Making a bootstrap see the offset charge of three capacitively coupled Josephson junctions

Superconducting islands 1, 2 and 3 and the ground, 0, are joined by the junctions 1–3 (area 0.5), 2–0 and 2–3 (area 0.75). A junction of the default area, 1, has capacitance C and Josephson energy 1, in units of e²/2C. A further capacitance C joins each of 1–0, 2–0 and 3–0. H = 4(n − g)ᵀc⁻¹(n − g) + V, where c is the capacitance matrix in units of C, nⱼ = −i ∂/∂φⱼ counts Cooper pairs, with no cut-off, the offset charges are g = (0.3, 0.5, 0.5), and
  V = −cos φ₂ − 0.5 cos(φ₁ − φ₃) − 0.75 cos(φ₂ − φ₃).
Bound the ground energy E₀.

Bounds, including those on the charging energy, ε and the shift, are rounded outwards (lower ones down, upper ones up). Gaps and percentages come from the printed numbers.

Here c = [1.5, 0, −0.5; 0, 2.75, −0.75; −0.5, −0.75, 2.25], so the charging energy at g = 0 is (90n₁² + 12n₁n₂ + 44n₁n₃ + 50n₂² + 36n₂n₃ + 66n₃²)/31. With the offsets it is (900n₁² + 120n₁n₂ + 440n₁n₃ + 500n₂² + 360n₂n₃ + 660n₃² − 820n₁ − 716n₂ − 972n₃ + 545)/310. With uⱼ = exp(iφⱼ), n − g has the same commutators as n, so squares alone can't prove more than the ground energy at g = 0. But charges are integers, which makes each of these products P nonnegative:
  n₁(n₁ − 1), n₂(n₂ − 1), n₃(n₃ − 1), (n₁ + n₂)(n₁ + n₂ − 1), (n₁ + n₃)(n₁ + n₃ − 1), (n₂ + n₃ − 1)(n₂ + n₃ − 2), (n₁ − n₃)(n₁ − n₃ + 1), (n₁ − n₂)(n₁ − n₂ + 1), (n₂ − n₃)(n₂ − n₃ − 1), (n₁ + n₂ + n₃ − 1)(n₁ + n₂ + n₃ − 2)

Subtracting
  1.3n₁(n₁ − 1) + 0.4n₂(n₂ − 1) + 0.8n₃(n₃ − 1) + 0.1(n₁ + n₃)(n₁ + n₃ − 1)
leaves the charging energy (466n₁² + 120n₁n₂ + 378n₁n₃ + 376n₂² + 360n₂n₃ + 381n₃² − 386n₁ − 592n₂ − 693n₃ + 545)/310, which is at least 0.5371 for all real n. Its offset can only raise the energy, so E₀ ≥ 0.5371 + min ε, where ε is the local energy of any exp F under (466n₁² + 120n₁n₂ + 378n₁n₃ + 376n₂² + 360n₂n₃ + 381n₃²)/310 + V. Take
  F = 0.41 cos φ₂ + 0.26 cos(φ₁ − φ₃) + 0.36 cos(φ₂ − φ₃)
  ∂₁F = −0.26 sin(φ₁ − φ₃)
  ∂₂F = −0.41 sin φ₂ − 0.36 sin(φ₂ − φ₃)
  ∂₃F = 0.26 sin(φ₁ − φ₃) + 0.36 sin(φ₂ − φ₃)
  ε = (−365903 − 779200 cos φ₂ − 144648 cos φ₃ − 165300 cos(φ₁ − φ₃) − 33696 cos(φ₁ − φ₂) + 158014 cos 2φ₂ − 447900 cos(φ₂ − φ₃) − 63960 cos(φ₁ + φ₂ − φ₃) + 63960 cos(φ₁ − φ₂ − φ₃) + 144648 cos(2φ₂ − φ₃) + 79261 cos(2φ₁ − 2φ₃) + 33696 cos(φ₁ + φ₂ − 2φ₃) + 128628 cos(2φ₂ − 2φ₃))/1550000
A sum of squares proves ε ≥ −1, so E₀ ≥ −0.4629. On the charge states (0, −1, 1), (0, 0, 0), (0, 0, 1), (0, 1, 0), (0, 1, 1), (1, 0, 0),
  H = [1089/310, −0.375, −0.5, 0, 0, 0; −0.375, 109/62, 0, −0.5, 0, 0; −0.5, 0, 233/310, −0.375, −0.5, −0.25; 0, −0.5, −0.375, 329/310, 0, 0; 0, 0, −0.5, 0, 377/310, 0; 0, 0, −0.25, 0, 0, 125/62],
and the vector (0.17, 0.22, 1, 0.55, 0.48, 0.14) gives E₀ ≤ 0.19.

Level L imposes ⟨O†O⟩ ≥ 0 on products of up to L of V's exponentials, or up to L − 1 and one charge, and ⟨O†PO⟩ ≥ 0 on products of up to L − 1. The duals are checked exactly. The gap is the distance to the best upper bound, relative to the shift E₀(g) − E₀(0) ≈ 0.480.

L | free moments | lower bound without P | with P | gap | seconds
1 | 30 | −0.66 | −0.33 | 0.82 | 0.03
2 | 238 | −0.4299 | 0.0366 | 0.055 | 2

A trial state with all |nⱼ| ≤ 9 gives E₀ ≤ 0.063. At g = 0, the last bound without P and a similar trial state put E₀(0) in [−0.4299, −0.4170], so the shift lies in [0.4536, 0.4929]. At level 2 the heaviest term with P is about 1.2 O†PO, with P = n₁(n₁ − 1) and O ≈ 1 + 0.1u₂ − 0.1u₂⁻¹ − 0.1u₂u₃⁻¹ + 0.2u₂⁻¹u₃ − 0.1u₁⁻¹u₃, rounded to tenths and without any smaller terms.

kept at level 2 (selected cases) | lower bound | part of the full gain
no P | −0.4299 | 0%
only ⟨P⟩ ≥ 0 | −0.1017 | 70.4%
only single islands' P | 0.0191 | 96.2%
only P = n₁(n₁ − 1) | −0.2009 | 49.1%
only P = n₂(n₂ − 1) | −0.3515 | 16.8%
only P = n₃(n₃ − 1) | −0.2081 | 47.5%
only P = (n₁ + n₂)(n₁ + n₂ − 1) | −0.4149 | 3.2%
only P = (n₁ + n₃)(n₁ + n₃ − 1) | −0.3817 | 10.3%
only P = (n₂ + n₃ − 1)(n₂ + n₃ − 2) | −0.4299 | 0%
only P = (n₁ + n₂ + n₃ − 1)(n₁ + n₂ + n₃ − 2) | −0.3869 | 9.2%
everything | 0.0366 | 100%

The last optimum without P has ⟨n⟩ = g, and its least ⟨P⟩ is ⟨n₁(n₁ − 1)⟩ = −0.20, which no integer charge allows.

As the first offset varies:

g₁ | E₀, from level 2 and a trial state
0 | [−0.156, −0.129]
0.1 | [−0.134, −0.107]
0.2 | [−0.069, −0.043]
0.4 | [0.166, 0.198]